Raising a lower bound with T1 and T2 operators, a few at a time: 4 electrons in 4 orbitals of CrO₄²⁻ with its Cr–O5 bond stretched to 3.50 Å

CrO₄²⁻, tetrahedral at the metal, with its Cr–O5 bond stretched from 1.65 to 3.50 Å. We keep 4 electrons in 4 localized RHF/def2-SVP orbitals, and freeze the other 54. Filled in the mean field: 1 = d(Cr), 2 = p(O4). Empty: 3 = py(O5), 4 = d′(Cr).

Let a_p and b_p remove an up and a down electron from orbital p, and E_pq = a_p†a_q + b_p†b_q. Then H = Σ h_pq E_pq + ½ Σ (pq|rs) (E_pq E_rs − δ_qr E_ps) is defined by these rounded integrals, with h_pq = h_qp and (pq|rs) = (qp|rs) = (rs|pq). Any others are set to zero. That can drop small repulsion integrals. With that and the rounding, this H is only a model of the active space. Energies are in millihartree.
h11 = −1387, h22 = −1259, h33 = −393, h44 = −1283, h12 = 77, h13 = −176, h14 = −3, h23 = −80, h24 = −76, h34 = 17
(11|11) = 685, (11|22) = 315, (11|33) = 215, (11|44) = 616, (22|22) = 617, (22|33) = 157, (22|44) = 358, (33|33) = 700, (33|44) = 180, (44|44) = 637
(12|12) = 6, (13|13) = 42, (14|14) = 18, (23|23) = 13, (24|24) = 53, (34|34) = 2
(11|12) = −7, (11|13) = 105, (11|23) = 9, (11|24) = 83, (22|12) = −27, (22|13) = 33, (22|14) = 4, (22|23) = 57, (22|24) = −85, (22|34) = −15, (33|12) = 16, (33|13) = −94, (33|23) = −56, (33|24) = 11, (44|12) = −12, (44|13) = 97, (44|23) = 18, (44|24) = 70
(12|13) = −5, (12|14) = 5, (12|23) = −4, (12|24) = 6, (12|34) = 2, (13|23) = 13, (13|24) = 17, (14|23) = 2, (14|34) = 4, (23|24) = −13, (23|34) = −2, (24|34) = 5

E₀ is the lowest energy of this finite-basis H for N↑ = 2 up and N↓ = 2 down electrons. Write u_p = a_p†a_p and d_p = b_p†b_p for the occupations. ⟨H⟩ is linear in the moments, the expectation values of normal-ordered products, which make up the reduced density matrices (RDMs). As H is real, we can take the state to be real, so that a product and its adjoint have the same moment. We also average every state over exchanging up and down, so that ⟨d1⟩ = ⟨u1⟩ and so on. Minimizing ⟨H⟩ over all values of the moments that meet a chosen set of necessary conditions is a semidefinite program, and gives a lower bound (the variational 2-RDM method, or bootstrap).

The N-representability conditions that we impose are:
- Sum rules: ⟨(N↑ − 2)X⟩ = ⟨(N↓ − 2)X⟩ = 0, where X is 1, a_p†a_q or b_p†b_q.
- The square O†O has ⟨O†O⟩ ≥ 0 for every real combination O of the operators in a chosen basis, so that their moment matrix ⟨A†B⟩ is positive semidefinite. It has a block for each way of changing N↑ and N↓, up to exchanging them: a†a (with b†b and 1), a†b, aa, ba, a†a†, a†b†, a and a†. Complete blocks give the P (pair), Q (hole pair) and G (particle–hole) conditions.

For a cubic operator O, the three-body terms cancel in the anticommutator {O†, O} = O†O + OO†, which we take as its square. So ⟨{O†, O}⟩ ≥ 0 is one more condition on the same moments (Erdahl). Cubic operators in the basis get blocks of their own, with entries ⟨{A†, B}⟩. The blocks are a†aa (with b†ba) and b†aa, which if complete give the T2 condition, and aaa and baa, which give T1. As in the T2′ condition, block a†aa can also take linear operators L′ and L″, through ⟨(O + L′)†(O + L′) + (O + L″)(O + L″)†⟩ ≥ 0.

This H is small enough to diagonalize, so we do that first. To make a trial state, we take the main kets of the exact lowest state, and optimize and round their amplitudes. This trial state, which we don't normalize, gives an upper bound. In its kets, pq creates the singlet pair a_p†b_q† + a_q†b_p†, and pp creates a_p†b_p†.
ψ = 500|11 22⟩ − 71|13 22⟩ − 62|13 24⟩ − 39|22 33⟩ + 38|11 24⟩ − 34|11 23⟩ − 34|11 44⟩ − 32|22 44⟩ + 19|12 33⟩ + 19|13 44⟩ + 16|14 22⟩ − 16|14 23⟩ − 16|24 33⟩ − 13|11 33⟩ − 12|22 34⟩ + 9|11 34⟩ + 8|33 44⟩
Its energy is U ≈ −2758.548, and its correlation energy, counted from its first ket, is 16.5. The orbitals hold 1.89, 1.92, 0.11 and 0.08 electrons. By the gap we mean U minus the lower bound, and by a gain or loss a rise or fall of the lower bound. We also use E₀ to judge our progress and decide when to stop.

We start with every linear and quadratic operator in the basis. The bound is then −2763.69.

At each step we look for single operators or small groups that would rule out the current minimizer, and shortlist them, mainly by cheap estimates that use ψ. We try each candidate by solving again, and keep the one that raises the bound most per operator. Those that we show or work through are picked afterwards: the winner, and a sample that favours large gains and violations. Choices are made before rounding, and ties or very near ties are broken arbitrarily. Gains, losses and computed bounds follow from the rounded gaps, so a very small gain or loss shows as zero. Moments, matrix entries, weights and other diagnostics are each rounded from unrounded values, so they can disagree in the last digits, or show as zero when small. Numbers are computed in floating point unless they are called proved. Proved bounds are rounded outwards, and the windows between them come from the printed numbers, as do percentages. By the minimizer we mean the optimal moments, taken near their analytic centre if they aren't unique.

The dual solution is a certificate: it writes ⟨H⟩ as the bound plus nonnegative terms, such as weighted squares. A term's slack is its value in ψ, so the slacks add up to the gap and show where the bound, or ψ, falls short. In a tight certificate, an operator's square can therefore have a large weight only if the operator nearly annihilates ψ. A certificate's split into squares isn't unique, so squares that we quote in different places can come from different splits. If a square averages to −v at the minimizer, forcing it up to zero should raise the bound by about kv²/2, where k is its stiffness. A new operator often gains more than that, since it allows other squares too. One extra solve gives the stiffness of every square: 1/k = gᵀ(∇²Φ)⁻¹g, where g is the gradient of that average with respect to the independent moments, and Φ = −μ Σ log det is the interior-point solver's barrier, summed over the blocks and scalar inequalities, at the central path's point with μ = gap/200.

Step 1. The gap is 5.14. We try 22 candidates, and show 9.
Slack in each block or other part of the certificate, leaving out any that rounds to zero: a†a 2.8, a†b 1.0, ba 0.5, a†b† 0.8.
Terms with most slack, taking at most one from each block: the square of u2 + d2 + 0.77 u3 − 1.63 + … with weight 100 has 1.5; the square of a2†b2† − 0.18 a2†b4† − 0.18 a4†b2† + 0.13 a1†b1† + … with weight 296 has 0.6.
add | lowest eigenvector of the enlarged matrix | eigenvalue −v | eigenvector's square in ψ | k | kv²/2 | gain
b1†a3a2, b2†a3a1, b3†a3a2, b4†a4a3 | 0.8 b1†a3a2 + 0.4 b2†a3a1 + 0.3 b3†a3a2 − 0.3 b4†a4a3 | −0.012 | 0.0007 | 7400 | 0.53 | 0.79
b3†a2a1, b3†a4a1, b3†a3a2, b3†a4a3 | 0.9 b3†a4a1 + 0.3 b3†a4a3 + 0.2 b3†a3a2 − 0.1 b3†a2a1 | −0.016 | 0.0021 | 11000 | 1.4 | 1.70
b3†a4a1, b3†a4a2, b3†a4a3 | 0.8 b3†a4a1 + 0.4 b3†a4a3 + 0.3 b3†a4a2 | −0.012 | 0.0024 | 9600 | 0.69 | 0.83
b3†a4a1, b3†a4a3 | 0.9 b3†a4a1 + 0.4 b3†a4a3 | −0.010 | 0.0025 | 9600 | 0.48 | 0.59
b3a2a1, b3a3a1, b3a3a2 | 0.8 b3a3a2 + 0.4 b3a2a1 − 0.3 b3a3a1 | −0.012 | 0.0024 | 9600 | 0.69 | 0.83
b3a2a1, b3a4a1, b3a3a2, b3a4a3 | 0.9 b3a3a2 + 0.3 b3a2a1 + 0.2 b3a4a1 − 0.1 b3a4a3 | −0.016 | 0.0021 | 11000 | 1.4 | 1.70
b3a2a1, b3a3a2 | 0.9 b3a3a2 + 0.4 b3a2a1 | −0.010 | 0.0025 | 9600 | 0.48 | 0.59
b4a2a1, b1a4a1, b3a4a1 | 0.9 b1a4a1 + 0.4 b3a4a1 − 0.2 b4a2a1 | −0.010 | 0.0026 | 8800 | 0.44 | 0.59
b1a4a1, b3a4a1 | 0.9 b1a4a1 + 0.4 b3a4a1 | −0.0081 | 0.0035 | 9700 | 0.32 | 0.47
We keep b3†a2a1, b3†a4a1, b3†a3a2 and b3†a4a3.

Step 2. The gap is 3.44. We try 25 candidates, and show 10.
The minimizer has ⟨u3d4⟩ = 0.029 (0.018 in ψ). For A = b3†a4a2, B = b4†a3a2 and C = b4†a2a1,
⟨{A†, A}⟩ = ⟨u3⟩ + ⟨u2u4⟩ − ⟨u2d3⟩ − ⟨u3d4⟩ = 0.0008
⟨{A†, B}⟩ = −⟨a3†b3†b4a4⟩ = −0.0082, ⟨{B†, B}⟩ = ⟨u4⟩ + ⟨u2u3⟩ − ⟨u2d4⟩ − ⟨u3d4⟩ = 0.027
⟨{A†, C}⟩ = ⟨a1†b3†b4a4⟩ = 0.010, ⟨{B†, C}⟩ = −⟨u2a1†a3⟩ + ⟨d4a1†a3⟩ = 0.126, ⟨{C†, C}⟩ = ⟨u4⟩ + ⟨u1u2⟩ − ⟨u1d4⟩ − ⟨u2d4⟩ = 0.90
So O = A + 0.6B − 0.1C has ⟨{O†, O}⟩ = −0.0074, against 0.0038 in ψ.
Adding b3†a4a2, b4†a2a1 and b4†a3a2 would give the enlarged matrix the lowest eigenvalue −0.0090, whose eigenvector's square has stiffness 13000, which suggests a gain of 0.53. They gain 0.57, and separately they gain 0.20, 0.01 and 0.00.
Other candidates:
add | eigenvector | −v | in ψ | k | kv²/2 | gain
b1†a2a1 | 0.9 b3†a4a1 + 0.5 b1†a2a1 + 0.2 b3†a4a3 − 0.1 b3†a2a1 + … | −0.0029 | 0.0017 | 28000 | 0.12 | 0.17
b1†a4a3 | b3†a4a1 + 0.2 b3†a3a2 + 0.1 b3†a4a3 − 0.05 b1†a4a3 + … | −0.00054 | 0.0030 | 120000 | 0.02 | 0.05
b2†a4a2 | 0.6 b2†a4a2 − 0.6 b3†a4a1 − 0.5 b3†a3a2 + 0.2 b3†a2a1 + … | −0.0023 | 0.0045 | 12000 | 0.03 | 0.05
b2†a4a3 | 0.9 b3†a4a1 + 0.4 b3†a3a2 − 0.1 b3†a2a1 − 0.04 b2†a4a3 + … | −0.0013 | 0.0017 | 150000 | 0.13 | 0.20
b3†a3a1 | 0.8 b3†a4a1 + 0.5 b3†a3a1 + 0.2 b3†a3a2 + 0.1 b3†a4a3 + … | −0.00053 | 0.00089 | 26000 | <0.01 | 0.01
b3†a4a2 | 0.8 b3†a4a2 + 0.5 b3†a4a1 + 0.3 b3†a4a3 + 0.2 b3†a3a2 + … | −0.0051 | 0.0031 | 15000 | 0.20 | 0.20
b4†a4a1 | 0.9 b3†a4a1 + 0.3 b3†a3a2 + 0.2 b3†a4a3 − 0.1 b4†a4a1 + … | −0.00040 | 0.0012 | 340000 | 0.03 | 0.07
b4†a4a2 | 0.7 b3†a4a1 − 0.7 b4†a4a2 + 0.2 b3†a4a3 + 0.1 b3†a3a2 + … | −0.0043 | 0.0016 | 15000 | 0.14 | 0.19
b3a3a1, b2a4a3 | b3a3a1 − 0.3 b2a4a3 | −0.0023 | 0.0029 | 14000 | 0.04 | 0.05
We keep b2†a4a3, which takes two electrons from py(O5) and d′(Cr) and puts one into p(O4). The new certificate has b2†a4a3 in the square of b3†a4a1 + 0.37 b3†a3a2 + 0.21 b3†a4a3 − 0.03 b2†a4a3 + …, with weight 199, and its cross terms with b2†a4a3 supply 13 of the coefficient 52 of ⟨a1†b2†b3a3⟩ in ⟨H⟩.

Step 3. The gap is 3.24. We try 25 candidates, and show 7.
(a) The minimizer has ⟨u3d4⟩ = 0.029 (0.018 in ψ). For A = b4†a3a1, B = b3†a4a1, C = b3†a2a1 and D = b2†a4a3,
⟨{A†, A}⟩ = ⟨u4⟩ + ⟨u1u3⟩ − ⟨u1d4⟩ − ⟨u3d4⟩ = 0.0068
⟨{A†, B}⟩ = −⟨a3†b3†b4a4⟩ = −0.0085, ⟨{B†, B}⟩ = ⟨u3⟩ + ⟨u1u4⟩ − ⟨u1d3⟩ − ⟨u3d4⟩ = 0.0148
⟨{A†, C}⟩ = −⟨a2†b4†b3a3⟩ = 0.004, ⟨{B†, C}⟩ = ⟨u1a2†a4⟩ − ⟨d3a2†a4⟩ = 0.067, ⟨{C†, C}⟩ = ⟨u3⟩ + ⟨u1u2⟩ − ⟨u1d3⟩ − ⟨u2d3⟩ = 0.88
⟨{A†, D}⟩ = ⟨a1†b2†b4a4⟩ = 0.001, ⟨{B†, D}⟩ = −⟨a1†b2†b3a3⟩ = 0.036, ⟨{C†, D}⟩ = 0, ⟨{D†, D}⟩ = ⟨u2⟩ − ⟨u2d3⟩ − ⟨u2d4⟩ + ⟨u3u4⟩ = 0.89
So O = A + 0.9B − 0.08C − 0.04D has ⟨{O†, O}⟩ = −0.0024, against 0.0074 in ψ.
Adding b4†a3a1 would give eigenvalue −0.0025 and stiffness 40000, so we expect 0.13. It gains 0.28.
(b) The minimizer has ⟨u3⟩ = 0.069 (0.056 in ψ). For A = b3a3a1 and B = b2a4a3,
⟨{A†, A}⟩ = 1 − ⟨u1⟩ − 2⟨u3⟩ + ⟨u1u3⟩ + ⟨u1d3⟩ + ⟨u3d3⟩ = 0.0005
⟨{A†, B}⟩ = −⟨a1†b3†b2a4⟩ = 0.0111, ⟨{B†, B}⟩ = 1 − ⟨u2⟩ − ⟨u3⟩ − ⟨u4⟩ + ⟨u2d3⟩ + ⟨u2d4⟩ + ⟨u3u4⟩ = 0.035
So O = A − 0.3B has ⟨{O†, O}⟩ = −0.0030, against 0.0031 in ψ.
Adding b3a3a1 and b2a4a3 would give eigenvalue −0.0028 and stiffness 14000, so we expect 0.05. They gain 0.08, though neither helps alone.
Gains from other candidates: b1†a3a1, b1†a4a2 and b2†a4a1 → 0.65; b1†a3a1 and b2†a4a1 → 0.33; b2†a3a1 → 0.08; b3†a4a2 → 0.24; b4†a4a2 → 0.26.
We keep b4†a3a1, which takes two electrons from d(Cr) and py(O5) and puts one into d′(Cr). Since b4†a3a1 takes an electron from the nearly empty py(O5), and its adjoint takes an electron from the nearly empty d′(Cr), both nearly annihilate ψ, and its square averages to only 0.010 there. The new certificate has b4†a3a1 in the square of b3†a4a1 + 0.35 b3†a3a2 + 0.32 b4†a3a1 + 0.17 b3†a4a3 + …, with weight 215.

Step 4. The gap is 2.959. We try 23 candidates, and show 9.
Terms with most slack: the square of u2 + d2 − 0.99 a2†a4 − 1.2 + … with weight 60 has 0.7; the square of b3†a4a1 + 0.35 b3†a3a2 + 0.32 b4†a3a1 + 0.17 b3†a4a3 + … with weight 215 has 0.42; the square of a1†b2 + 0.68 a3†b4 − 0.36 a2†b3 + 0.35 a2†b1 + … with weight 26 has 0.33.
(a) The minimizer has ⟨u3⟩ = 0.068 (0.056 in ψ) and ⟨u4⟩ = 0.052 (0.040 in ψ). For A = b4a3a1 and B = b1a3a1,
⟨{A†, A}⟩ = 1 − ⟨u1⟩ − ⟨u3⟩ − ⟨u4⟩ + ⟨u1u3⟩ + ⟨u1d4⟩ + ⟨u3d4⟩ = 0.0020
⟨{A†, B}⟩ = −⟨a1†a4⟩ + ⟨d1a1†a4⟩ + ⟨d3a1†a4⟩ = 0.0059, ⟨{B†, B}⟩ = 1 − 2⟨u1⟩ − ⟨u3⟩ + ⟨u1u3⟩ + ⟨u1d1⟩ + ⟨u1d3⟩ = 0.0066
So O = A − 0.7B has ⟨{O†, O}⟩ = −0.0030, against 0.0027 in ψ.
Adding b1a3a1 and b4a3a1 would give eigenvalue −0.0020 and stiffness 13000, so we expect 0.026. They gain 0.050, though neither helps alone.
(b) The minimizer has ⟨u3d4⟩ = 0.027 (0.018 in ψ) and ⟨u4d4⟩ = 0.016 (0.010 in ψ). For A = b4†a4a2, B = b3†a4a1, C = b4†a3a1 and D = b3†a2a1,
⟨{A†, A}⟩ = ⟨u4⟩ + ⟨u2u4⟩ − ⟨u2d4⟩ − ⟨u4d4⟩ = 0.0020
⟨{A†, B}⟩ = −⟨a1†b4†b3a2⟩ = 0.0070, ⟨{B†, B}⟩ = ⟨u3⟩ + ⟨u1u4⟩ − ⟨u1d3⟩ − ⟨u3d4⟩ = 0.017
⟨{A†, C}⟩ = ⟨a1†a3†a4a2⟩ = 0.0015, ⟨{B†, C}⟩ = −⟨a3†b3†b4a4⟩ = −0.0066, ⟨{C†, C}⟩ = ⟨u4⟩ + ⟨u1u3⟩ − ⟨u1d4⟩ − ⟨u3d4⟩ = 0.007
⟨{A†, D}⟩ = ⟨a1†b4†b3a4⟩ = −0.006, ⟨{B†, D}⟩ = ⟨u1a2†a4⟩ − ⟨d3a2†a4⟩ = 0.067, ⟨{C†, D}⟩ = −⟨a2†b4†b3a3⟩ = 0.004, ⟨{D†, D}⟩ = ⟨u3⟩ + ⟨u1u2⟩ − ⟨u1d3⟩ − ⟨u2d3⟩ = 0.87
So O = A − 0.7B − 0.6C + 0.1D has ⟨{O†, O}⟩ = −0.0067, against 0.0060 in ψ.
Adding b4†a4a2 would give eigenvalue −0.0061 and stiffness 17000, so we expect 0.32. It gains 0.380.
(c) The minimizer has ⟨u3d4⟩ = 0.027 (0.018 in ψ) and ⟨u2d3⟩ = 0.043 (0.038 in ψ). For A = b3†a4a2 and B = b3†a3a2,
⟨{A†, A}⟩ = ⟨u3⟩ + ⟨u2u4⟩ − ⟨u2d3⟩ − ⟨u3d4⟩ = 0.0014
⟨{A†, B}⟩ = ⟨u2a3†a4⟩ − ⟨d3a3†a4⟩ = −0.0105, ⟨{B†, B}⟩ = ⟨u3⟩ + ⟨u2u3⟩ − ⟨u2d3⟩ − ⟨u3d3⟩ = 0.052
So O = A + 0.2B has ⟨{O†, O}⟩ = −0.00072, against 0.0057 in ψ.
Adding b3†a4a2 would give eigenvalue −0.0046 and stiffness 17000, so we expect 0.18. It gains 0.182.
Gains from other candidates: b1†a3a1 and b2†a4a1 → 0.328; b1†a3a2 → 0.024; b2†a2a1 → 0.031; b2†a4a1, b4†a4a1 and b4†a4a3 → 0.858; b4†a3a2 → 0.102; b4†a4a3 → 0.009.
We keep b4†a4a2, which takes two electrons from p(O4) and d′(Cr) and puts one into d′(Cr). The new certificate has b4†a4a2 in the square of b3†a4a1 − 0.78 b4†a4a2 + 0.68 b4†a3a1 − 0.09 b3†a2a1 + …, with weight 55, and its cross terms with b4†a4a2 supply 7.6 of the coefficient 16 of ⟨a1†b4†b3a4⟩ in ⟨H⟩.

Step 5. The gap is 2.579. We try 23 candidates, and show 7.
The minimizer has ⟨u2d2⟩ = 0.906 (0.926 in ψ) and ⟨u4⟩ = 0.051 (0.040 in ψ). For A = b2a4a2, B = b1a4a1 and C = b2a4a1,
⟨{A†, A}⟩ = 1 − 2⟨u2⟩ − ⟨u4⟩ + ⟨u2u4⟩ + ⟨u2d2⟩ + ⟨u2d4⟩ = 0.0009
⟨{A†, B}⟩ = ⟨a1†b1†b2a2⟩ = 0.0061, ⟨{B†, B}⟩ = 1 − 2⟨u1⟩ − ⟨u4⟩ + ⟨u1u4⟩ + ⟨u1d1⟩ + ⟨u1d4⟩ = 0.015
⟨{A†, C}⟩ = −⟨a1†a2⟩ + ⟨u4a1†a2⟩ + ⟨d2a1†a2⟩ = −0.010, ⟨{B†, C}⟩ = −⟨a1†a2⟩ + ⟨d1a1†a2⟩ + ⟨d4a1†a2⟩ = 0.010, ⟨{C†, C}⟩ = 1 − ⟨u1⟩ − ⟨u2⟩ − ⟨u4⟩ + ⟨u1u4⟩ + ⟨u1d2⟩ + ⟨u2d4⟩ = 0.04
So O = A − 0.5B + 0.3C has ⟨{O†, O}⟩ = −0.0069, against 0.0025 in ψ.
Adding b1a4a1, b2a4a1 and b2a4a2 would give eigenvalue −0.0053 and stiffness 15000, so we expect 0.21. They gain 0.179, though none of them helps alone.
Other candidates:
add | eigenvector | −v | in ψ | k | kv²/2 | gain
b1†a4a1 | 0.8 b3†a4a1 − 0.4 b1†a4a1 + 0.4 b3†a3a2 + 0.3 b4†a4a2 + … | −0.0023 | 0.00093 | 19000 | 0.050 | 0.124
b2†a4a1, b4†a4a1 | 0.6 b2†a4a1 − 0.5 b4†a4a1 + 0.4 b4†a3a1 − 0.4 b4†a4a2 + … | −0.0064 | 0.0020 | 12000 | 0.25 | 0.288
b2†a4a1, b4†a4a1, b4†a4a3 | 0.8 b2†a4a1 − 0.4 b4†a4a1 + 0.4 b4†a4a3 − 0.2 b4†a4a2 + … | −0.0088 | 0.0012 | 18000 | 0.70 | 0.848
b3†a4a2 | 0.7 b3†a4a2 + 0.4 b3†a4a1 + 0.3 b3†a3a2 + 0.3 b4†a4a2 + … | −0.0051 | 0.0015 | 15000 | 0.20 | 0.160
b3†a4a2, b4†a2a1, b4†a3a2 | 0.7 b3†a4a2 + 0.5 b4†a3a2 + 0.4 b3†a3a2 + 0.2 b3†a4a1 + … | −0.0078 | 0.00057 | 8500 | 0.26 | 0.478
b4†a2a1 | 0.9 b4†a3a1 + 0.5 b3†a4a1 − 0.08 b3†a3a2 + 0.06 b4†a2a1 + … | −0.0010 | 0.0018 | 26000 | 0.013 | 0.038
We keep b2†a4a1, b4†a4a1 and b4†a4a3. The new certificate has b4†a4a1 in the square of b2†a4a1 − 0.57 b4†a4a1 + 0.54 b4†a4a3 − 0.51 b4†a4a2 + …, with weight 85, and its cross terms with b4†a4a1 supply −96 of the coefficient −304 of ⟨a2†a4⟩ in ⟨H⟩.

Step 6. The gap is 1.731. We try 23 candidates, and show 10.
Slack by part: a†a 0.60, a†b 0.12, aa 0.09, ba 0.26, a†a† 0.09, a†b† 0.15, b†aa 0.42.
(a) The minimizer has ⟨u3d4⟩ = 0.025 (0.018 in ψ) and ⟨a1†b1†b4a4⟩ = −0.073 (−0.057 in ψ; coefficient 36 in ⟨H⟩, counting every term with this moment). For A = b4†a3a1, B = b4†a3a2, C = b1†a3a1 and D = b1†a4a3,
⟨{A†, A}⟩ = ⟨u4⟩ + ⟨u1u3⟩ − ⟨u1d4⟩ − ⟨u3d4⟩ = 0.0081
⟨{A†, B}⟩ = ⟨u3a1†a2⟩ − ⟨d4a1†a2⟩ = −0.0172, ⟨{B†, B}⟩ = ⟨u4⟩ + ⟨u2u3⟩ − ⟨u2d4⟩ − ⟨u3d4⟩ = 0.030
⟨{A†, C}⟩ = ⟨a1†a4⟩ − ⟨d1a1†a4⟩ − ⟨d3a1†a4⟩ = −0.006, ⟨{B†, C}⟩ = −⟨a1†b2†b1a4⟩ = 0.006, ⟨{C†, C}⟩ = ⟨u1⟩ + ⟨u1u3⟩ − ⟨u1d1⟩ − ⟨u1d3⟩ = 0.00
⟨{A†, D}⟩ = ⟨a1†b1†b4a4⟩ = −0.073, ⟨{B†, D}⟩ = ⟨a1†b2†b4a4⟩ = 0.005, ⟨{C†, D}⟩ = ⟨d1a1†a4⟩ − ⟨u3a1†a4⟩ = 0.03, ⟨{D†, D}⟩ = ⟨u1⟩ − ⟨u1d3⟩ − ⟨u1d4⟩ + ⟨u3u4⟩ = 0.89
So O = A + 0.4B + 0.2C + 0.1D has ⟨{O†, O}⟩ = −0.0064, against 0.0032 in ψ.
Adding b1†a3a1, b1†a4a3 and b4†a3a2 would give eigenvalue −0.0093 and stiffness 11000, so we expect 0.48. They gain 0.716, and separately they gain 0.235, 0.112 and 0.193.
(b) The minimizer has ⟨a1†b4†b1a4⟩ = −0.009 (−0.004 in ψ; coefficient 36 in ⟨H⟩) and ⟨u1u2⟩ = 0.906 (0.914 in ψ). For A = b1†a2a1, B = b4†a4a2 and C = b3†a3a2,
⟨{A†, A}⟩ = ⟨u1⟩ + ⟨u1u2⟩ − ⟨u1d1⟩ − ⟨u1d2⟩ = 0.0361
⟨{A†, B}⟩ = ⟨a1†b4†b1a4⟩ = −0.0090, ⟨{B†, B}⟩ = ⟨u4⟩ + ⟨u2u4⟩ − ⟨u2d4⟩ − ⟨u4d4⟩ = 0.0030
⟨{A†, C}⟩ = ⟨a1†b3†b1a3⟩ = 0.0429, ⟨{B†, C}⟩ = −⟨a3†b4†b3a4⟩ = −0.0054, ⟨{C†, C}⟩ = ⟨u3⟩ + ⟨u2u3⟩ − ⟨u2d3⟩ − ⟨u3d3⟩ = 0.051
So O = A + 0.9B − 0.7C has ⟨{O†, O}⟩ = −0.0059, against 0.0080 in ψ.
Adding b1†a2a1 would give eigenvalue −0.0063 and stiffness 9800, so we expect 0.19. It gains 0.202.
Gains from other candidates: b1†a3a1 → 0.235; b1†a3a2 → 0.044; b1†a4a3 → 0.112; b2†a4a2 → 0.105; b3†a3a1 → 0.038; b3†a4a2 → 0.215; b1a2a1, b4a4a1 and b4a4a2 → 0.267; b3a3a1 and b2a4a3 → 0.042.
We keep b1†a3a1, b1†a4a3 and b4†a3a2. To see why b4†a3a1 and b1†a4a3 go together, note that (b4†a3a1)†|22 44⟩ = (b1†a4a3)†|11 22⟩. These kets have amplitudes −32 and 500 in ψ, so they cancel in the adjoint of b4†a3a1 + 0.064 b1†a4a3. Its square averages to 0.0059 in ψ, against 0.010 for b4†a3a1 alone. The new certificate has b1†a4a3 in the square of b4†a3a1 + 0.44 b4†a3a2 + 0.18 b3†a4a3 + 0.09 b1†a4a3 + …, with weight 107, and its cross terms with b1†a4a3 supply 19 of the coefficient 36 of ⟨a1†b1†b4a4⟩ in ⟨H⟩.

Step 7. The gap is 1.015. We try 23 candidates, and show 7.
Terms with most slack: the square of b3†a4a1 − 0.33 b2†a4a1 + 0.31 b3†a4a3 + 0.31 b3†a3a2 + … with weight 170 has 0.21; the square of a2†a4 + b2†b4 − 0.81 u2 + 1.13 + … with weight 62 has 0.21; the square of a2†b4 − 0.56 a1†b4 − 0.33 a2†b3 − 0.24 a2†b1 + … with weight 47 has 0.07.
add | eigenvector | −v | in ψ | k | kv²/2 | gain
b1†a3a2 | 0.7 b1†a3a2 − 0.4 b1†a3a1 + 0.4 b3†a3a2 − 0.2 b4†a4a3 + … | −0.0030 | 0.00030 | 15000 | 0.068 | 0.104
b2†a3a1 | 0.7 b2†a3a1 + 0.5 b1†a3a1 + 0.3 b3†a4a3 − 0.2 b2†a4a1 + … | −0.0051 | 0.00030 | 12000 | 0.16 | 0.174
b3†a4a2 | 0.7 b3†a4a2 + 0.6 b3†a4a1 + 0.2 b3†a3a2 + 0.2 b3†a4a3 + … | −0.0058 | 0.00050 | 14000 | 0.24 | 0.239
b3a2a1, b2a4a1, b2a4a2 | b2a4a2 − 0.2 b3a2a1 + 0.2 b2a4a1 | −0.0013 | 0.0026 | 14000 | 0.012 | 0.012
b3a3a1, b1a3a2, b3a3a2 | 0.7 b3a3a2 − 0.6 b3a3a1 − 0.4 b1a3a2 | −0.00081 | 0.0052 | 12000 | 0.004 | 0.004
b1a3a2, b1a4a2, b2a4a2 | 0.7 b2a4a2 + 0.6 b1a4a2 + 0.2 b1a3a2 | −0.0032 | 0.0013 | 15000 | 0.077 | 0.076
b3a3a2, b1a4a2, b2a4a2 | 0.7 b2a4a2 + 0.6 b1a4a2 + 0.3 b3a3a2 | −0.0024 | 0.0019 | 18000 | 0.052 | 0.052
We keep b3†a4a2, which takes two electrons from p(O4) and d′(Cr) and puts one into py(O5). Since b3†a4a2 takes an electron from the nearly empty d′(Cr), and its adjoint puts an electron into the nearly full p(O4), both nearly annihilate ψ, and its square averages to only 0.0064 there. The new certificate has b3†a4a2 in the square of b3†a4a1 + 0.56 b3†a4a2 + 0.41 b2†a4a1 + 0.41 b3†a3a2 + …, with weight 57.

Step 8. The gap is 0.776. We try 20 candidates, and show 7.
(a) The minimizer has ⟨u4d4⟩ = 0.014 (0.010 in ψ). For A = b2†a2a1, B = b4†a4a1 and C = b3†a2a1,
⟨{A†, A}⟩ = ⟨u2⟩ + ⟨u1u2⟩ − ⟨u1d2⟩ − ⟨u2d2⟩ = 0.0239
⟨{A†, B}⟩ = −⟨a2†b4†b2a4⟩ = −0.0267, ⟨{B†, B}⟩ = ⟨u4⟩ + ⟨u1u4⟩ − ⟨u1d4⟩ − ⟨u4d4⟩ = 0.0348
⟨{A†, C}⟩ = ⟨a2†a3⟩ − ⟨d1a2†a3⟩ − ⟨d2a2†a3⟩ = 0.065, ⟨{B†, C}⟩ = −⟨a2†b4†b3a4⟩ = 0.001, ⟨{C†, C}⟩ = ⟨u3⟩ + ⟨u1u2⟩ − ⟨u1d3⟩ − ⟨u2d3⟩ = 0.88
So O = A + 0.7B − 0.08C has ⟨{O†, O}⟩ = −0.0013, against 0.0014 in ψ.
Adding b2†a2a1 would give eigenvalue −0.0032 and stiffness 13000, so we expect 0.067. It gains 0.069.
(b) The minimizer has ⟨u1⟩ = 0.941 (0.945 in ψ) and ⟨d1a2†a3⟩ = −0.062 (−0.054 in ψ; coefficient 36 in ⟨H⟩). For A = b1†a4a2, B = b4†a4a3, C = b3†a4a3 and D = b1†a4a3,
⟨{A†, A}⟩ = ⟨u1⟩ − ⟨u1d2⟩ − ⟨u1d4⟩ + ⟨u2u4⟩ = 0.0081
⟨{A†, B}⟩ = −⟨a1†b3†b2a4⟩ = 0.0095, ⟨{B†, B}⟩ = ⟨u4⟩ + ⟨u3u4⟩ − ⟨u3d4⟩ − ⟨u4d4⟩ = 0.0202
⟨{A†, C}⟩ = −⟨a1†b3†b2a3⟩ = −0.0057, ⟨{B†, C}⟩ = ⟨a3†a4⟩ − ⟨d3a3†a4⟩ − ⟨d4a3†a4⟩ = −0.0102, ⟨{C†, C}⟩ = ⟨u3⟩ + ⟨u3u4⟩ − ⟨u3d3⟩ − ⟨u3d4⟩ = 0.039
⟨{A†, D}⟩ = −⟨d1a2†a3⟩ + ⟨u4a2†a3⟩ = 0.0619, ⟨{B†, D}⟩ = ⟨a1†a4⟩ − ⟨d3a1†a4⟩ − ⟨d4a1†a4⟩ = 0.019, ⟨{C†, D}⟩ = ⟨a1†a3⟩ − ⟨d3a1†a3⟩ − ⟨d4a1†a3⟩ = −0.137, ⟨{D†, D}⟩ = ⟨u1⟩ − ⟨u1d3⟩ − ⟨u1d4⟩ + ⟨u3u4⟩ = 0.89
So O = A − 0.5B − 0.4C − 0.1D has ⟨{O†, O}⟩ = −0.0022, against 0.0012 in ψ.
Adding b1†a4a2 would give eigenvalue −0.0031 and stiffness 23000, so we expect 0.11. It gains 0.154.
Gains from other candidates: b1†a4a1 → 0.058; b2†a3a1 → 0.056; b3†a3a1 → 0.107; b3a2a1, b1a4a2 and b2a4a2 → 0.003; b1a3a1, b1a4a1 and b2a4a2 → 0.025.
We keep b1†a4a2, which takes two electrons from p(O4) and d′(Cr) and puts one into d(Cr). Note that (b1†a4a2)†|11 23⟩ = −(b1†a4a3)†|11 22⟩. These kets have amplitudes −34 and 500 in ψ, so they cancel in the adjoint of b1†a4a2 − 0.068 b1†a4a3. Its square averages to 0.0055 in ψ, against 0.0090 for b1†a4a2 alone. The new certificate has b1†a4a2 in the square of b1†a4a2 + 0.59 b2†a4a1 − 0.47 b4†a3a1 − 0.11 b1†a4a3 + …, with weight 61, and its cross terms with b1†a4a2 supply 14 of the coefficient 36 of ⟨d1a2†a3⟩ in ⟨H⟩.

Step 9. The gap is 0.622. We try 20 candidates, and show 10.
Slack by part: a†a 0.20, a†b 0.03, aa 0.03, ba 0.07, a†a† 0.03, a†b† 0.06, b†aa 0.20.
Terms with most slack: the square of b2†b4 + a2†a4 − 0.8 u2 + 1.24 + … with weight 66 has 0.13; the square of b3†a4a1 + 0.42 b3†a4a3 + 0.32 b3†a3a2 − 0.28 b2†a4a1 + … with weight 164 has 0.10.
add | eigenvector | −v | in ψ | k | kv²/2 | gain
b1†a2a1 | 0.6 b1†a2a1 − 0.6 b3†a3a2 − 0.3 b3†a4a1 + 0.3 b1†a4a2 + … | −0.0017 | 0.00025 | 19000 | 0.027 | 0.036
b1†a4a1, b2†a4a2 | 0.5 b2†a4a2 − 0.4 b3†a4a3 − 0.4 b2†a4a1 − 0.4 b1†a4a1 + … | −0.0044 | 0.00028 | 10000 | 0.10 | 0.256
b1†a3a2 | 0.7 b1†a3a2 + 0.4 b3†a3a2 + 0.2 b4†a4a2 + 0.2 b1†a3a1 + … | −0.0026 | 0.00007 | 25000 | 0.085 | 0.116
b2†a2a1 | 0.7 b2†a2a1 + 0.5 b4†a4a1 − 0.3 b4†a4a2 − 0.2 b3†a4a1 + … | −0.0018 | 0.00019 | 22000 | 0.036 | 0.051
b2†a3a2 | 0.6 b2†a3a2 − 0.5 b1†a3a1 − 0.5 b4†a4a3 + 0.3 b2†a4a1 + … | −0.0026 | 0.00008 | 9200 | 0.031 | 0.053
b2†a4a2 | 0.7 b2†a4a2 − 0.4 b2†a4a1 − 0.3 b1†a4a2 − 0.3 b3†a4a2 + … | −0.0025 | 0.00033 | 32000 | 0.10 | 0.130
b4†a2a1 | 0.5 b1†a4a2 + 0.4 b4†a4a2 + 0.4 b2†a4a1 + 0.1 b4†a2a1 + … | −0.0017 | 0.00004 | 72000 | 0.10 | 0.150
b1a3a1, b2a3a1, b2a3a2 | 0.8 b2a3a1 + 0.4 b2a3a2 − 0.3 b1a3a1 | −0.0011 | 0.0010 | 50000 | 0.030 | 0.026
b2a3a1, b1a4a1, b2a3a2 | 0.9 b2a3a1 + 0.4 b2a3a2 + 0.2 b1a4a1 | −0.00026 | 0.0011 | 50000 | 0.002 | 0.002
b2a3a1, b2a3a2, b4a3a2 | 0.8 b2a3a1 + 0.6 b2a3a2 − 0.2 b4a3a2 | −0.00033 | 0.00089 | 61000 | 0.003 | 0.004
We keep b4†a2a1, which takes two electrons from d(Cr) and p(O4) and puts one into d′(Cr). Note that b1†a4a2|22 44⟩ = b4†a2a1|11 22⟩. These kets have amplitudes −32 and 500 in ψ, so they cancel in b1†a4a2 + 0.064 b4†a2a1. Its square averages to 0.0055 in ψ, against 0.0090 for b1†a4a2 alone. The new certificate has b4†a2a1 in the square of b3†a4a1 + 0.63 b1†a4a2 + 0.47 b2†a4a1 + 0.1 b4†a2a1 + …, with weight 90, and its cross terms with b4†a2a1 supply 11 of the coefficient 36 of ⟨a1†b1†b4a4⟩ in ⟨H⟩.

Step 10. The gap is 0.472. We try 17 candidates, and show 7.
(a) The minimizer has ⟨a1†b3†b1a3⟩ = 0.0409 (0.0390 in ψ; coefficient 84 in ⟨H⟩) and ⟨u3d4⟩ = 0.0188 (0.0176 in ψ). For A = b1†a4a1, B = b3†a4a3, C = b3†a4a1 and D = b2†a4a1,
⟨{A†, A}⟩ = ⟨u1⟩ + ⟨u1u4⟩ − ⟨u1d1⟩ − ⟨u1d4⟩ = 0.04850
⟨{A†, B}⟩ = −⟨a1†b3†b1a3⟩ = −0.04094, ⟨{B†, B}⟩ = ⟨u3⟩ + ⟨u3u4⟩ − ⟨u3d3⟩ − ⟨u3d4⟩ = 0.0395
⟨{A†, C}⟩ = ⟨a1†a3⟩ − ⟨d1a1†a3⟩ − ⟨d4a1†a3⟩ = 0.02542, ⟨{B†, C}⟩ = ⟨u4a1†a3⟩ − ⟨d3a1†a3⟩ = −0.0227, ⟨{C†, C}⟩ = ⟨u3⟩ + ⟨u1u4⟩ − ⟨u1d3⟩ − ⟨u3d4⟩ = 0.0158
⟨{A†, D}⟩ = ⟨a1†a2⟩ − ⟨d1a1†a2⟩ − ⟨d4a1†a2⟩ = −0.0078, ⟨{B†, D}⟩ = −⟨a1†b3†b2a3⟩ = −0.0051, ⟨{C†, D}⟩ = ⟨a2†a3⟩ − ⟨d1a2†a3⟩ − ⟨d4a2†a3⟩ = 0.0030, ⟨{D†, D}⟩ = ⟨u2⟩ + ⟨u1u4⟩ − ⟨u1d2⟩ − ⟨u2d4⟩ = 0.0293
So O = A + 0.7B − 0.6C + 0.4D has ⟨{O†, O}⟩ = −0.0011, against 0.0027 in ψ.
Adding b1†a4a1 would give eigenvalue −0.0026 and stiffness 18000, so we expect 0.061. It gains 0.108.
(b) The minimizer has ⟨u4⟩ = 0.0424 (0.0399 in ψ) and ⟨u3⟩ = 0.0575 (0.0562 in ψ). For A = b4a3a2, B = b3a4a2 and C = b2a4a3,
⟨{A†, A}⟩ = 1 − ⟨u2⟩ − ⟨u3⟩ − ⟨u4⟩ + ⟨u2u3⟩ + ⟨u2d4⟩ + ⟨u3d4⟩ = 0.0336
⟨{A†, B}⟩ = ⟨a3†b4†b3a4⟩ = 0.0069, ⟨{B†, B}⟩ = 1 − ⟨u2⟩ − ⟨u3⟩ − ⟨u4⟩ + ⟨u2u4⟩ + ⟨u2d3⟩ + ⟨u3d4⟩ = 0.0061
⟨{A†, C}⟩ = −⟨a2†b4†b2a4⟩ = −0.0268, ⟨{B†, C}⟩ = ⟨a2†b3†b2a3⟩ = 0.0001, ⟨{C†, C}⟩ = 1 − ⟨u2⟩ − ⟨u3⟩ − ⟨u4⟩ + ⟨u2d3⟩ + ⟨u2d4⟩ + ⟨u3u4⟩ = 0.0253
So O = A − B + C has ⟨{O†, O}⟩ = −0.0026, against 0 in ψ.
Adding b4a3a2, b3a4a2 and b2a4a3 would give eigenvalue −0.00090 and stiffness 6300, so we expect 0.003. They gain 0.002, though none of them helps alone.
Gains from other candidates: b1†a3a2 → 0.105; b2†a3a1 → 0.030; b2†a3a2 → 0.028; b2†a4a2 → 0.099; b3a3a2, b3a4a2 and b4a4a2 → 0.000.
We keep b1†a4a1, which takes two electrons from d(Cr) and d′(Cr) and puts one into d(Cr). The new certificate has b1†a4a1 in the square of b3†a4a1 − 0.84 b4†a4a3 − 0.74 b2†a4a1 − 0.55 b1†a4a1 + 0.38 b1†a4a2 + …, with weight 39, and its cross terms with b1†a4a1 supply −16 of the coefficient −28 of ⟨d1a1†a2⟩ in ⟨H⟩.

Step 11. The gap is 0.364. We try 16 candidates, and show 7.
Slack by part: a†a 0.155, a†b 0.028, aa 0.011, ba 0.068, a†a† 0.012, a†b† 0.032, b†aa 0.058.
Terms with most slack: the square of a2†a4 + b2†b4 − 0.74 u2 + 1.11 + … with weight 69 has 0.13; the square of b3a3 − 0.15 b3a1 − 0.15 b1a3 − 0.13 b3a2 + … with weight 656 has 0.07.
(a) The minimizer has ⟨u1u3⟩ = 0.0063 (0.0071 in ψ) and ⟨u3⟩ = 0.0568 (0.0562 in ψ). For A = b2a3a1, B = b2a3a2 and C = b1a3a1,
⟨{A†, A}⟩ = 1 − ⟨u1⟩ − ⟨u2⟩ − ⟨u3⟩ + ⟨u1u3⟩ + ⟨u1d2⟩ + ⟨u2d3⟩ = 0.00684
⟨{A†, B}⟩ = −⟨a1†a2⟩ + ⟨u3a1†a2⟩ + ⟨d2a1†a2⟩ = −0.01332, ⟨{B†, B}⟩ = 1 − 2⟨u2⟩ − ⟨u3⟩ + ⟨u2u3⟩ + ⟨u2d2⟩ + ⟨u2d3⟩ = 0.0295
⟨{A†, C}⟩ = −⟨a1†a2⟩ + ⟨d1a1†a2⟩ + ⟨d3a1†a2⟩ = 0.00078, ⟨{B†, C}⟩ = ⟨a1†b1†b2a2⟩ = 0.0053, ⟨{C†, C}⟩ = 1 − 2⟨u1⟩ − ⟨u3⟩ + ⟨u1u3⟩ + ⟨u1d1⟩ + ⟨u1d3⟩ = 0.0091
So O = A + 0.5B − 0.4C has ⟨{O†, O}⟩ = −0.00039, against 0.0014 in ψ.
Adding b1a3a1, b2a3a1 and b2a3a2 would give eigenvalue −0.00032 and stiffness 66000, so we expect 0.003. They gain 0.003, though none of them helps alone.
(b) The minimizer has ⟨a2†a4⟩ = 0.087 (0.083 in ψ; coefficient −304 in ⟨H⟩) and ⟨u2d4⟩ = 0.0328 (0.0319 in ψ). For A = b2†a4a2, B = b2†a4a1, C = b3†a4a2 and D = b4†a4a1,
⟨{A†, A}⟩ = ⟨u2⟩ + ⟨u2u4⟩ − ⟨u2d2⟩ − ⟨u2d4⟩ = 0.0068
⟨{A†, B}⟩ = ⟨u4a1†a2⟩ − ⟨d2a1†a2⟩ = 0.0133, ⟨{B†, B}⟩ = ⟨u2⟩ + ⟨u1u4⟩ − ⟨u1d2⟩ − ⟨u2d4⟩ = 0.0295
⟨{A†, C}⟩ = ⟨a2†a3⟩ − ⟨d2a2†a3⟩ − ⟨d4a2†a3⟩ = 0.0038, ⟨{B†, C}⟩ = −⟨a1†b3†b2a2⟩ = 0.0056, ⟨{C†, C}⟩ = ⟨u3⟩ + ⟨u2u4⟩ − ⟨u2d3⟩ − ⟨u3d4⟩ = 0.0071
⟨{A†, D}⟩ = −⟨a1†b2†b4a2⟩ = 0.0092, ⟨{B†, D}⟩ = ⟨a2†a4⟩ − ⟨d1a2†a4⟩ − ⟨d4a2†a4⟩ = 0.0269, ⟨{C†, D}⟩ = −⟨a1†b3†b4a2⟩ = 0.0101, ⟨{D†, D}⟩ = ⟨u4⟩ + ⟨u1u4⟩ − ⟨u1d4⟩ − ⟨u4d4⟩ = 0.0328
So O = A − 0.8B − 0.6C + 0.5D has ⟨{O†, O}⟩ = −0.0024, against 0.00066 in ψ.
Adding b2†a4a2 would give eigenvalue −0.0016 and stiffness 50000, so we expect 0.064. It gains 0.105.
Gains from other candidates: b1†a2a1 → 0.023; b1†a3a2 → 0.035; b2†a2a1 → 0.030; b2†a3a2 → 0.023; b3†a3a1 → 0.066.
We keep b2†a4a2, which takes two electrons from p(O4) and d′(Cr) and puts one into p(O4).

With 18 operators added, the bound is −2758.807 and the gap is 0.259. We stop here, because little is left to gain in this way.

To judge what completing one block would gain, we can add up kv²/2 over the negative eigenvectors that it would have at the last minimizer:
block | lowest eigenvalue | Σ kv²/2 | gain
a†aa | −0.0027 | 0.39 | 0.152
b†aa | −0.0019 | 0.087 | 0.104
aaa | 0 | 0 | 0.000
baa | −0.0019 | 0.087 | 0.104
Completing every cubic block would leave a gap of 0.107.

To see which of the first 10 choices still matter, we take each out of the final basis in turn:
operators | gain when added | loss if removed now
b3†a2a1, b3†a4a1, b3†a3a2, b3†a4a3 | 1.70 | 3.45
b2†a4a3 | 0.20 | 0.446
b4†a3a1 | 0.28 | 0.095
b4†a4a2 | 0.380 | 0.107
b2†a4a1, b4†a4a1, b4†a4a3 | 0.848 | 1.123
b1†a3a1, b1†a4a3, b4†a3a2 | 0.716 | 0.694
b3†a4a2 | 0.239 | 0.166
b1†a4a2 | 0.154 | 0.256
b4†a2a1 | 0.150 | 0.107
b1†a4a1 | 0.108 | 0.114

Call an orbital full if it holds over 1.5 electrons in ψ, empty if under 0.5, and otherwise half-full. This is what the bound loses when a whole class of operators is taken out of the basis, leaving aside the constant and any linear operators:
takes electrons from | puts them into | operators | loss
empty, full | full | 5 | 1.251
empty, empty | full | 2 | 0.610
full, full | empty | 2 | 0.874
empty, full | empty | 7 | 4.07
empty, empty | empty | 2 | 1.112

The sum-of-squares certificate for the conditions that we chose, rounded to rational numbers and verified in exact arithmetic, proves E₀ ≥ −2758.808. These are some of its main squares:
weight | operator | slack
257 | b3†a4a1 + 0.28 b3†a4a3 + 0.27 b3†a3a2 − 0.2 b4†a4a1 + … | 0.021
116 | b1†a4a2 + 0.44 b2†a4a1 − 0.32 b3†a4a3 − 0.29 b1†a3a1 + … | 0.014
87 | b2†a4a1 + 0.63 b4†a4a3 − 0.47 b4†a4a1 − 0.36 b2†a4a2 + … | 0.005
48 | b4†a3a1 + 0.63 b4†a4a2 + 0.48 b4†a3a2 − 0.44 b1†a3a1 + … | 0.002
15 | b1†a3a1 + 0.88 b4†a4a3 + 0.82 b4†a4a2 + 0.7 b2†a4a2 + … | 0.007
13 | b3†a4a2 + 0.82 b4†a3a2 − 0.76 b2†a4a2 − 0.48 b4†a4a2 + … | 0.002

With the trial state, we have proved −2758.808 ≤ E₀ ≤ −2758.548, a window of 0.260, or 1.6% of ψ's correlation energy. Our earlier diagonalization gave E₀ ≈ −2758.655, so the lower bound is off by 0.153 and the upper by 0.107.